Two strictly correlated electrons in a dome-shaped cloud with an exponential core

In continuous three-dimensional space, two electrons have a density ρ that is the sum of a part ∝ exp(−2r), holding 1, and a part ∝ (1 − r²/36)^(3/2) for r < 6, holding 1. Pairs at distance d repel with w = 1/d. V is the least mean repulsion of any plan, a joint distribution of the two positions with density ρ.

Bounds on the repulsion are rounded outwards (lower ones down, upper ones up). Gaps come from the printed numbers.

The distance is at most r₁ + r₂, with equality on opposite sides of the centre. Its mean is therefore at most ∫rρ ≈ 1·1.5 + 1·3.492 = 4.992, and as w is falling and convex, V ≥ w(∫rρ) ≥ 0.200. Placing the second electron at −r₁ gives V ≤ ∫ρ/(4r) ≤ 0.335. Convexity also makes it best to match small radii with large ones, since swapping partners brings two distances closer together whenever one pair has both larger radii. With N(r) the mean number within r, the optimal plan has N(r₁) = t and N(r₂) = 2 − t, for t uniform in (0, 1). The two radii meet at r = 2.29.

To bound its energy, cut t into K equal slices. Since w is convex, a pair's mean repulsion in a slice is at least w at its mean distance (Jensen), and at most the chord of w there, drawn across all distances that the positions' ranges allow (w at the least, if they are unbounded). For K = 5, with the chords from unrounded radii:
t | inner radius | outer radius | mean distance | repulsion ≥ | ≤
0 to 0.2 | 0 to 0.754 | 4.57 to ∞ | 0.5194 + 5.034 | 0.1800 | 0.2189
0.2 to 0.4 | 0.754 to 1.10 | 3.93 to 4.57 | 0.932 + 4.24 | 0.1933 | 0.1952
0.4 to 0.6 | 1.10 to 1.45 | 3.36 to 3.93 | 1.276 + 3.640 | 0.2034 | 0.2053
0.6 to 0.8 | 1.45 to 1.84 | 2.81 to 3.36 | 1.64 + 3.08 | 0.2118 | 0.2140
0.8 to 1 | 1.84 to 2.29 | 2.29 to 2.81 | 2.058 + 2.544 | 0.2172 | 0.2198

Averaging over the slices, with the last upper bound standing for V in gap/V:
K | V ≥ | V ≤ | gap/V | time
1 | 0.200 | 0.437 | 118% | <0.01 s
2 | 0.200 | 0.251 | 25% | <0.01 s
5 | 0.20114 | 0.21064 | 4.7% | 0.01 s
20 | 0.20126 | 0.20227 | 0.50% | 0.04 s
100 | 0.201267 | 0.201367 | 0.050% | 0.2 s
500 | 0.2012683 | 0.2012867 | 0.0091% | 1 s

The dual certificate is the Kantorovich potential u, with u′(r) = w′(r + f), where f is the partner's radius, and u(∞) = 0. Then u(r₁) + u(r₂) − w(d) is greatest on the plan, where it equals 0.396, so V = ∫ρu − 0.396. Uncertified values:
r | N(r) | f | w(r + f) | u(r) | u(f)
0.22 | 0.010 | 5.63 | 0.171 | 0.391 | 0.176
0.41 | 0.051 | 5.25 | 0.177 | 0.385 | 0.188
0.66 | 0.152 | 4.75 | 0.185 | 0.377 | 0.204
0.93 | 0.298 | 4.24 | 0.193 | 0.367 | 0.222
1.2 | 0.456 | 3.764 | 0.201 | 0.356 | 0.241
1.5 | 0.627 | 3.28 | 0.209 | 0.344 | 0.261
1.7 | 0.732 | 2.99 | 0.213 | 0.335 | 0.274
2.1 | 0.920 | 2.49 | 0.218 | 0.316 | 0.298
2.4 | 1.044 | 2.18 | 0.218 | 0.302 | 0.312
3.1 | 1.308 | 1.62 | 0.212 | 0.269 | 0.338
3.9 | 1.590 | 1.12 | 0.199 | 0.236 | 0.360
4.8 | 1.860 | 0.635 | 0.184 | 0.203 | 0.378